Two pairs in 8 random-matrix levels, with a coupling of finite range in energy

A grain has 8 twofold levels at ε₁, …, ε₈ = 0, 1.3, 2.6, 3.6, 4.8, 4.9, 5.3, 7. With b_i† creating a pair in level i and n_i = b_i†b_i = 0 or 1, H = Σ 2ε_i n_i − Σ G_ij b_i†b_j, where G_ij = 1 for |i − j| ≤ 4 and 0 beyond. Bound the lowest energy E of 4 electrons that are all paired (28 states).

Bounds are rounded outwards (lower ones down, upper ones up). Gaps come from the printed numbers.

The best single filling of two levels gives E ≤ 2.6 − 2 = 0.6. Second-order perturbation theory lowers that by 1²/2.6 + 1²/4.6 + 1²/5.2 + 1²/7 + … (7 terms) ≈ 1.319, to −0.719, which the bounds below show to be over E. ⟨H⟩ is linear in the positive matrix P_ij = ⟨b_i†b_j⟩ of trace 2, and a single pair's energies are ≥ −2.33, 1.30, 3.82, 6.10, …, so E ≥ 2·(−2.33) = −4.66. Yang's cap of 2·7/8 = 7/4 on P's eigenvalues gives E ≥ (7/4)·(−2.33) + (1/4)·1.30 ≥ −3.76.

Projected BCS gives E ≤ −1.84044 and diagonalization gives E ≤ −1.86939, a gain of 2.46939 on the single filling, and gaps are shares of that. Minimizing ⟨H⟩ under more and more conditions that every state obeys (⪰ 0 marks a Gram matrix) gives lower bounds:
(1) P ⪰ 0, ⟨n_i⟩ ≤ 1 and Σ⟨n_i⟩ = 2 (36 moments, 20 ms): E ≥ −4.44471, gap 104%. This optimum has |P(1,2)| = 0.72, above √((1 − ⟨n₁⟩)(1 − ⟨n₂⟩)) = √((1 − 1.00)(1 − 0.51)), which (2) forbids.
(2) Holes, ⟨b_i b_j†⟩ ⪰ 0 (36 moments, 20 ms): E ≥ −3.04578, gap 48%.
(3) Positive density matrices for all 28 sets of two levels (64 moments, 80 ms): E ≥ −3.04578, no gain to these digits.
(4) ⟨n_i n_j⟩ ⪰ 0 and Σ_j ⟨n_i n_j⟩ = 2⟨n_i⟩ (64 moments, 80 ms): E ≥ −1.93218, gap 2.5%.
(5) The 16 matrices ⟨m b_i†b_j + (1 − m) b_j b_i†⟩ ⪰ 0, with m = n_k or 1 − n_k and i, j ≠ k (64 moments, 0.1 s): E ≥ −1.93218, no gain to these digits.
(6) Both halves of (5) separately, with Σ_(k≠i,j) ⟨n_k b_i†b_j⟩ = 1 P_ij for i ≠ j (232 moments, 0.2 s): E ≥ −1.86940, gap 0.00040%.
At (5), dropping (2) gives −1.93218, (3) gives −2.70453 and (4) gives −2.26612.

Some of the moments at some of these optima (uncertified), beside the trial states':
optimum | (1) | (2) | (4) | (6) | projected BCS | diagonalization
⟨n₁⟩ | 1.00 | 0.51 | 0.83 | 0.83 | 0.83 | 0.83
⟨n₂⟩ | 0.51 | 0.48 | 0.60 | 0.60 | 0.60 | 0.60
⟨n₃⟩ | 0.21 | 0.44 | 0.24 | 0.24 | 0.25 | 0.24
⟨n₄⟩ | 0.13 | 0.27 | 0.15 | 0.15 | 0.15 | 0.15
⟨n₅⟩ | 0.08 | 0.15 | 0.09 | 0.09 | 0.09 | 0.09
⟨n₆⟩ | 0.04 | 0.09 | 0.06 | 0.06 | 0.06 | 0.06
⟨n₈⟩ | 0.004 | 0.01 | 0.01 | 0.01 | 0.01 | 0.01
P(2,1) | 0.72 | 0.50 | 0.18 | 0.21 | 0.22 | 0.21
P(2,3) | 0.33 | 0.46 | 0.33 | 0.32 | 0.32 | 0.32
P(2,4) | 0.26 | 0.36 | 0.26 | 0.25 | 0.25 | 0.25
P(2,8) | 0.05 | 0.08 | 0.06 | 0.06 | 0.06 | 0.06
P's top eigenvalue | 2.00 | 2.00 | 1.40 | 1.39 | 1.40 | 1.39

In all, E is −1.86940 to −1.86939, with the lower bound from step (6), whose own certificate isn't printed. Other sectors are bounded by separate runs of step (6) and of the trial states. A single electron added to level 3 blocks it and brings ε = 2.6, for an energy of 2.02417 to 2.02418, while 2 pairs have −1.86940 to −1.86939 and 3 have 1.01759 to 1.15680. The first minus the mean of the other two, an odd–even difference, is 2.38046 to 2.45009, so an unpaired electron in this level costs energy.